Density-matrix bounds for oxalyl fluoride (C₂F₂O₂) as the C1–F1 bond stretches, (8e, 8o)

The model geometry is planar C2h, with these bond lengths in Å: C1–F1, C2–F2 1.34; C1–O1, C2–O2 1.18; C1–C2 1.53. Angles: F1–C1–C2 110°, O1–C1–C2 128°. Dihedral: F1–C1–C2–F2 180°. From there C1–F1 is set to r = 1.1, 1.34, 1.6, 1.9, 2.3, 2.7 and 3.4 Å, the pieces moving rigidly. At each point H is the Coulomb Hamiltonian of 8 electrons in the 8 natural orbitals of a ¹A′ CASSCF/6-31G solution, with 19 inner orbitals (17 a′, 2 a″) kept full. This finite model is defined by its integrals in double precision, and its lower bounds say nothing about the continuum.

Orbitals at 1.34 Å (Cs labels; main atomic weights):
1 (a′): σ(C2–O2); O2 2p 65%, C2 2p 22%
2 (a′): σ(C1–F1); F1 2p 71%, C1 2p 19%
3 (a″): π(C2–O2); O2 2p 50%, C2 2p 33%
4 (a″): π(C1–O1); O1 2p 55%, C1 2p 29%
5 (a″): π*(C1–O1); C1 2p 36%, O1 2p 30%, O2 2p 15%
6 (a″): π*(C1–C2, C2–O2); C2 2p 43%, O2 2p 22%, C1 2p 21%
7 (a′): σ*(C1–F1); C1 2p 34%, F1 2p 23%, C1 2s 20%, non-valence 11%
8 (a′): σ*(C2–O2); C2 2s 26%, C2 2p 23%, O2 2p 23%, non-valence 12%

E(r) is H's lowest singlet eigenvalue, in millihartree (mEh) from −424.135 hartree. The correlation energy will mean its depth below the restricted Hartree–Fock solution of H that is reached from Φ, the closed-shell determinant of these orbitals with most weight in that state. How do the lower bounds hold up along this path, and do MP2 or coupled cluster fall below them?

Energy bounds are rounded outwards (lower ones down, upper ones up), and MP2, CCSD and CCSD(T) energies towards E. The bounds' gaps, and the percentages that follow, come from the printed numbers.

⟨H⟩ is linear in the one- and two-electron density matrices (the moments), so its minimum under conditions that every state obeys is a lower bound, here certified in interval arithmetic. The minimizing moments are called the optimum. With annihilators a, occupations n = a†a and their total N, ⟨B†B⟩ ≥ 0 for any linear combination B of monomials aa (D), a†a† (Q) or a†a (G). For aaa (T1) or a†aa (T2), the three-electron terms cancel in ⟨B†B + BB†⟩ ≥ 0. The moments are spin-invariant, and obey the sum rules ⟨X(N − 8)⟩ = ⟨XS_z⟩ = 0 for X = 1 or a†a.

Full CI gives the trial state Ψ (¹A′), which is numerically exact, so the gaps below are the lower bounds' own slack.
r | natural occupations | weight of Φ | correlation energy | E ≤
1.1 Å | 1.99 1.98 1.94 1.92 0.09 0.05 0.02 0.01 | 0.92 | 128 | −42.643
1.34 Å | 1.98 1.98 1.93 1.91 0.10 0.06 0.02 0.02 | 0.90 | 143 | −143.428
1.6 Å | 1.98 1.94 1.93 1.90 0.10 0.06 0.06 0.02 | 0.88 | 159 | −126.963
1.9 Å | 1.98 1.93 1.90 1.85 0.15 0.10 0.06 0.02 | 0.84 | 184 | −81.781
2.3 Å | 1.98 1.93 1.90 1.61 0.39 0.10 0.06 0.02 | 0.73 | 232 | −38.412
2.7 Å | 1.98 1.93 1.91 1.35 0.65 0.10 0.06 0.02 | 0.61 | 288 | −20.273
3.4 Å | 1.98 1.93 1.91 1.09 0.91 0.10 0.06 0.02 | 0.50 | 363 | −13.339

Lower bounds, with each gap as a share of the correlation energy:
r | DQ | DQG | DQG+T1 | DQG+T1+T2
1.1 Å | −485 (346%) | −46.02 (2.6%) | −43.750 (0.86%) | −42.729 (0.067%)
1.34 Å | −1109 (675%) | −147.85 (3.1%) | −144.743 (0.92%) | −143.542 (0.080%)
1.6 Å | −1352 (770%) | −132.32 (3.4%) | −128.628 (1.0%) | −127.117 (0.097%)
1.9 Å | −1424 (729%) | −87.79 (3.3%) | −83.89 (1.1%) | −81.980 (0.11%)
2.3 Å | −1421 (596%) | −44.91 (2.8%) | −40.84 (1.0%) | −38.627 (0.093%)
2.7 Å | −1395 (477%) | −26.72 (2.2%) | −22.55 (0.79%) | −20.475 (0.070%)
3.4 Å | −1356 (370%) | −19.54 (1.7%) | −15.186 (0.51%) | −13.536 (0.054%)
mean seconds | 0.1 | 0.2 | 0.5 | 3.9

Next is the DQG optimum, uncertified. An eigenvalue is the least value of a condition's mean square over B with coefficients of norm 1 (– if above −10⁻⁵).
r | DQG gap | largest difference from Ψ's occupations | T1 eigenvalue | T2 eigenvalue | gap closed by T1
1.1 Å | 3.377 | 0.0057 | −0.0033 | −0.0065 | 67%
1.34 Å | 4.422 | 0.0064 | −0.0038 | −0.0064 | 70%
1.6 Å | 5.357 | 0.0077 | −0.0066 | −0.011 | 69%
1.9 Å | 6.009 | 0.0088 | −0.011 | −0.017 | 65%
2.3 Å | 6.498 | 0.011 | −0.017 | −0.024 | 63%
2.7 Å | 6.447 | 0.012 | −0.020 | −0.028 | 65%
3.4 Å | 6.201 | 0.012 | −0.024 | −0.033 | 70%

At 1.34 Å, Ψ has the leading weights |22220000⟩ 0.902, |22202000⟩ 0.026, |22111100⟩ 0.013 (digits are occupations of that point's natural orbitals, in order). The DQG optimum violates T2, for example on orbitals 1 [σ(C2–O2)], 3 [π(C2–O2)], 4 [π(C1–O1)] and 8 [σ*(C2–O2)]. Take B₁ = a†₃↓a₃↑a₁↑, B₂ = a†₄↓a₄↑a₁↑ and B₃ = a†₈↓a₈↑a₁↑ (braces are anticommutators).
rounded mean of | Ψ | DQG
{B₁†, B₁} = n₁↑n₃↑(1−n₃↓) + (1−n₁↑)(1−n₃↑)n₃↓ = n₃↓ + n₁↑n₃↑ − n₁↑n₃↓ − n₃↑n₃↓ | 0.0105 | 0.0091
{B₂†, B₂} = n₁↑n₄↑(1−n₄↓) + (1−n₁↑)(1−n₄↑)n₄↓ | 0.0084 | 0.0079
{B₃†, B₃} = n₁↑n₈↑(1−n₈↓) + (1−n₁↑)(1−n₈↑)n₈↓ | 0.0009 | 0.0004
{B₁†, B₂} = [n₁↑ + (1−n₁↑)]a†₃↑a†₄↓a₄↑a₃↓ = a†₃↑a†₄↓a₄↑a₃↓ | −0.0076 | −0.0070
{B₁†, B₃} = [n₁↑ + (1−n₁↑)]a†₃↑a†₈↓a₈↑a₃↓ = a†₃↑a†₈↓a₈↑a₃↓ | 0.0014 | 0.0019
{B₂†, B₃} = [n₁↑ + (1−n₁↑)]a†₄↑a†₈↓a₈↑a₄↓ = a†₄↑a†₈↓a₈↑a₄↓ | 0.0003 | 0.0010
For B = B₁ + B₂ − B₃, the last column gives ⟨B†B + BB†⟩ = 0.0091 + 0.0079 + 0.0004 − 2×0.0070 − 2×0.0019 − 2×0.0010 = −0.0024, against 0.0012 in Ψ. Alone, this 3×3 block gives E ≥ −147.82, closing 0.7% of the gap.

That optimum also violates T1, for example on orbitals 4 [π(C1–O1)], 5 [π*(C1–O1)] and 6 [π*(C1–C2, C2–O2)]. For B = a₆↑a₅↑a₄↑, {B†, B} = n₄↑n₅↑n₆↑ + (1−n₄↑)(1−n₅↑)(1−n₆↑) = 1 − n₄↑ − n₅↑ − n₆↑ + n₄↑n₅↑ + n₄↑n₆↑ + n₅↑n₆↑ has the mean 0.0002 in Ψ, but −0.0007 in that optimum. Alone, this inequality gains next to nothing.

At 2.3 Å, where the DQG gap is largest in mEh, Ψ has the leading weights |22220000⟩ 0.733, |22202000⟩ 0.175, |22020200⟩ 0.023. The DQG optimum violates T2, for example on orbitals 2 [π(C2–O2)], 3 [π(C1–O1)], 4 [σ(C1–F1)], 6 [π*(C1–O1)] and 7 [π*(C1–C2, C2–O2)]. Take B₁ = a†₄↓a₇↑a₃↑, B₂ = a†₄↓a₆↑a₂↑ and B₃ = a†₄↓a₆↑a₃↑.
rounded mean of | Ψ | DQG
{B₁†, B₁} = n₃↑(1−n₄↓)n₇↑ + (1−n₃↑)n₄↓(1−n₇↑) = n₄↓ − n₃↑n₄↓ + n₃↑n₇↑ − n₄↓n₇↑ | 0.0325 | 0.0351
{B₂†, B₂} = n₂↑(1−n₄↓)n₆↑ + (1−n₂↑)n₄↓(1−n₆↑) | 0.0223 | 0.0201
{B₃†, B₃} = n₃↑(1−n₄↓)n₆↑ + (1−n₃↑)n₄↓(1−n₆↑) | 0.0105 | 0.0043
{B₁†, B₂} = [(1−n₄↓) + n₄↓]a†₃↑a†₇↑a₆↑a₂↑ = a†₃↑a†₇↑a₆↑a₂↑ | −0.0106 | −0.0113
{B₁†, B₃} = [n₃↑(1−n₄↓) − (1−n₃↑)n₄↓]a†₇↑a₆↑ = (n₃↑ − n₄↓)a†₇↑a₆↑ | 0.0122 | 0.0094
{B₂†, B₃} = [(1−n₄↓)n₆↑ − n₄↓(1−n₆↑)]a†₂↑a₃↑ = −(n₄↓ − n₆↑)a†₂↑a₃↑ | 0.0055 | 0.0109
For B = B₁ + B₂ − 2B₃, the last column gives ⟨B†B + BB†⟩ = 0.0351 + 0.0201 + 4×0.0043 − 2×0.0113 − 4×0.0094 − 4×0.0109 = −0.0314, against 0.0048 in Ψ. Alone, this 3×3 block gives E ≥ −44.75, closing 2.5% of the gap.

That optimum also violates T1, for example on orbitals 4 [σ(C1–F1)], 5 [σ*(C1–F1)] and 7 [π*(C1–C2, C2–O2)]. Take B₁ = a₇↓a₅↑a₄↑ and B₂ = a₇↑a₅↑a₄↓.
rounded mean of | Ψ | DQG
{B₁†, B₁} = n₄↑n₅↑n₇↓ + (1−n₄↑)(1−n₅↑)(1−n₇↓) = 1 − n₄↑ − n₅↑ − n₇↓ + n₄↑n₅↑ + n₄↑n₇↓ + n₅↑n₇↓ | 0.0015 | −0.0001
{B₂†, B₂} = n₄↓n₅↑n₇↑ + (1−n₄↓)(1−n₅↑)(1−n₇↑) | 0.0006 | −0.0003
{B₁†, B₂} = [n₅↑ + (1−n₅↑)]a†₄↑a†₇↓a₇↑a₄↓ = a†₄↑a†₇↓a₇↑a₄↓ | −0.0001 | 0.0028
The last column's −0.0003 for B₂ is already impossible, and the cross term makes it worse. For B = B₁ − B₂, ⟨B†B + BB†⟩ = −0.0001 − 0.0003 − 2×0.0028 = −0.0060, against 0.0023 in Ψ. Alone, this 2×2 block gains next to nothing.

At 3.4 Å, Ψ has the leading weights |22220000⟩ 0.497, |22202000⟩ 0.412, |22020200⟩ 0.016. The DQG optimum violates T2, for example on orbitals 2 [π(C2–O2)], 4 [σ(C1–F1)] and 5 [σ*(C1–F1)]. Take B₁ = a†₂↓a₅↑a₂↑ and B₂ = a†₅↓a₅↑a₄↑.
rounded mean of | Ψ | DQG
{B₁†, B₁} = n₂↑(1−n₂↓)n₅↑ + (1−n₂↑)n₂↓(1−n₅↑) = n₂↓ − n₂↑n₂↓ + n₂↑n₅↑ − n₂↓n₅↑ | 0.0107 | 0.0095
{B₂†, B₂} = n₄↑n₅↑(1−n₅↓) + (1−n₄↑)(1−n₅↑)n₅↓ | 0.0036 | 0.0009
{B₁†, B₂} = [n₅↑ + (1−n₅↑)]a†₂↑a†₅↓a₄↑a₂↓ = a†₂↑a†₅↓a₄↑a₂↓ | −0.0002 | 0.0076
In the last column the cross term's size exceeds the Cauchy–Schwarz limit √(0.0095×0.0009) = 0.0029. For B = B₁ − B₂, ⟨B†B + BB†⟩ = 0.0095 + 0.0009 − 2×0.0076 = −0.0048, against 0.0147 in Ψ. Alone, this 2×2 block, the better of two tried, gives E ≥ −19.51, closing 0.5% of the gap.

MP2, CCSD (iterated from the CISD amplitudes) and CCSD(T) are floating-point values for the same H, on the restricted Hartree–Fock solution that Φ relaxes to. A value below a lower bound is marked with the first rung that shows it. A ? means that the printed bounds do not decide. Unmarked values lie above E.
r | HOMO–LUMO gap (hartree) | MP2 | CCSD | CCSD(T)
1.1 Å | 0.69 | −10.8 | −42.06 | −42.31
1.34 Å | 0.69 | −105.2 | −142.82 | −143.10
1.6 Å | 0.68 | −81.2 | −126.38 | −126.67
1.9 Å | 0.63 | −23.8 | −81.30 | −81.609
2.3 Å | 0.44 | 43.5 | −38.15 | −38.548 ?
2.7 Å | 0.31 | 81.8 | −20.193 | −20.80 < DQG+T1+T2
3.4 Å | 0.20 | 74.6 | −13.393 ? | −14.36 < DQG+T1+T2
CCSD(T) is below this H's exact energy at 2.7 Å and 3.4 Å, at 3.4 Å by at least −13.536 − (−14.36) = 0.824 mEh (0.23% of the correlation energy).

One point's lower bound and another's upper bound enclose E(3.4 Å) − E(1.34 Å), which the trial energies put at 130.089.
conditions | at least | at most | width over that
DQG | −19.54 − (−143.428) = 123.888 | −13.339 − (−147.85) = 134.511 | 8.2%
DQG+T1 | −15.186 − (−143.428) = 128.242 | −13.339 − (−144.743) = 131.404 | 2.4%
DQG+T1+T2 | −13.536 − (−143.428) = 129.892 | −13.339 − (−143.542) = 130.203 | 0.24%
DQG proves that 1.34 Å is the lowest of these points in this orbital space, whereas DQ cannot rule out 1.1 Å, 1.6 Å, 1.9 Å, 2.3 Å, 2.7 Å or 3.4 Å.